Two electrons on a ring with a barrier

Two electrons (ħ = m = 1) move in the continuum on a ring of circumference 6, with −3 ≤ x ≤ 3, in the potential v(x) = 0.5χ[−0.5, 0.5], where χ is 1 on its interval and 0 elsewhere. They have the softened Coulomb repulsion w(r) = 2/√(r² + 0.25) along the chord r = (6/π)|sin(πΔx/6)|. E is the lowest singlet without flux. What does a flux Φ of half a quantum do?

Bounds, including those on w and one-electron levels, are rounded outwards (lower ones down, upper ones up). Tabulated gaps come from the printed numbers.

The lowest one-electron levels are:
Φ | orbital | free wavenumber | energy to first order in v | certified at least
0 | 1 | 0 | 0 + 0.083 | 0.060
0 | 2, 3 | ±(1/3)π | 0.548 + 0.083 ± 0.069 | 0.561, 0.703
½ | 1, 2 | ±(1/6)π | 0.137 + 0.083 ± 0.080 | 0.140, 0.275
Dropping w gives E ≥ 2 × 0.060 = 0.120, and w ≥ w(6/π) ≥ 1.013 raises that to 1.133.

A preliminary trial state gives E ≤ 1.57. Bazley's inequality w ≥ P[P(w + c)⁻¹P]⁻¹P − c holds for any projection P and shift c > 0. If P keeps the orbital products with energy under the cutoff 1.57 + c, all others stay at or above 1.57, and a finite matrix gives the bound. For the orbitals (1,1) alone, ⟨w⟩ ≈ 1.855 would become 1/0.2125 − 3 ≈ 1.706 at c = 3. The cutoff 4.57 keeps 14 singlets and gives 1.569. The final trial state's main configurations in the first eight orbitals have these uncertified weights.
orbitals | energy | in that matrix's lowest state | in the final trial state
(1,1) | 2 × 0.060 = 0.120 | 0.7955 | 0.7950
(2,2) | 2 × 0.561 = 1.122 | 0.1170 | 0.1173
(3,3) | 2 × 0.703 = 1.406 | 0.0530 | 0.0531
(1,3) | 0.060 + 0.703 = 0.763 | 0.0343 | 0.0344
all others | – | 0.0002 | 0.0002

Rayleigh–Ritz gives upper bounds, and gaps are relative to w's effect, 1.45.
c | cutoff | states | lower | upper | gap | time
3 | 4.57 | 14 | 1.56944 | 1.56984 | 0.028% | 70 ms
10 | 11.57 | 38 | 1.569554 | 1.569586 | 0.0022% | 80 ms
30 | 31.57 | 94 | 1.5695653 | 1.5695699 | 0.00032% | 0.10 s
At the fixed cutoff 11.57, c = 0.5 gives 1.569465, c = 5 gives 1.569536, c = 10 gives 1.569554 and c = 11 gives only the omitted states' 11.57 − 11 = 0.57. Altogether 1.5695653 ≤ E ≤ 1.5695699. Even without w, the enclosures of the orbital energies would leave a gap of 2.6×10⁻⁶.

The same method encloses the other states.
state | bound without w | main orbitals and weight | lower | upper | minus E
lowest triplet at Φ = 0 | 0.621 | (1,2), 98% | 1.8139036 | 1.8139086 | [0.2443337, 0.2443433]
lowest singlet at Φ = ½ | 0.280 | (1,1), 52% | 1.7737016 | 1.7737051 | [0.2041317, 0.2041398]
lowest triplet at Φ = ½ | 0.415 | (1,2), 99% | 1.6142080 | 1.6142143 | [0.0446381, 0.0446490]
The flux raises the ground state by between 0.0446381 and 0.0446490. The ground state is a singlet at Φ = 0 and a triplet at Φ = ½.

Other repulsions give:
w | ground state at Φ = 0 | at Φ = ½ | shift
0.2/√(r² + 0.25) | singlet [0.29975, 0.29976] | singlet [0.48118, 0.48120] | [0.18142, 0.18145]
0.5/√(r² + 0.25) | singlet [0.54708, 0.54709] | triplet [0.72202, 0.72203] | [0.17493, 0.17495]
1/√(r² + 0.25) | singlet [0.91673, 0.91674] | triplet [1.02328, 1.02329] | [0.10654, 0.10656]
3/√(r² + 0.25) | singlet [2.17223, 2.17224] | triplet [2.19355, 2.19356] | [0.02131, 0.02133]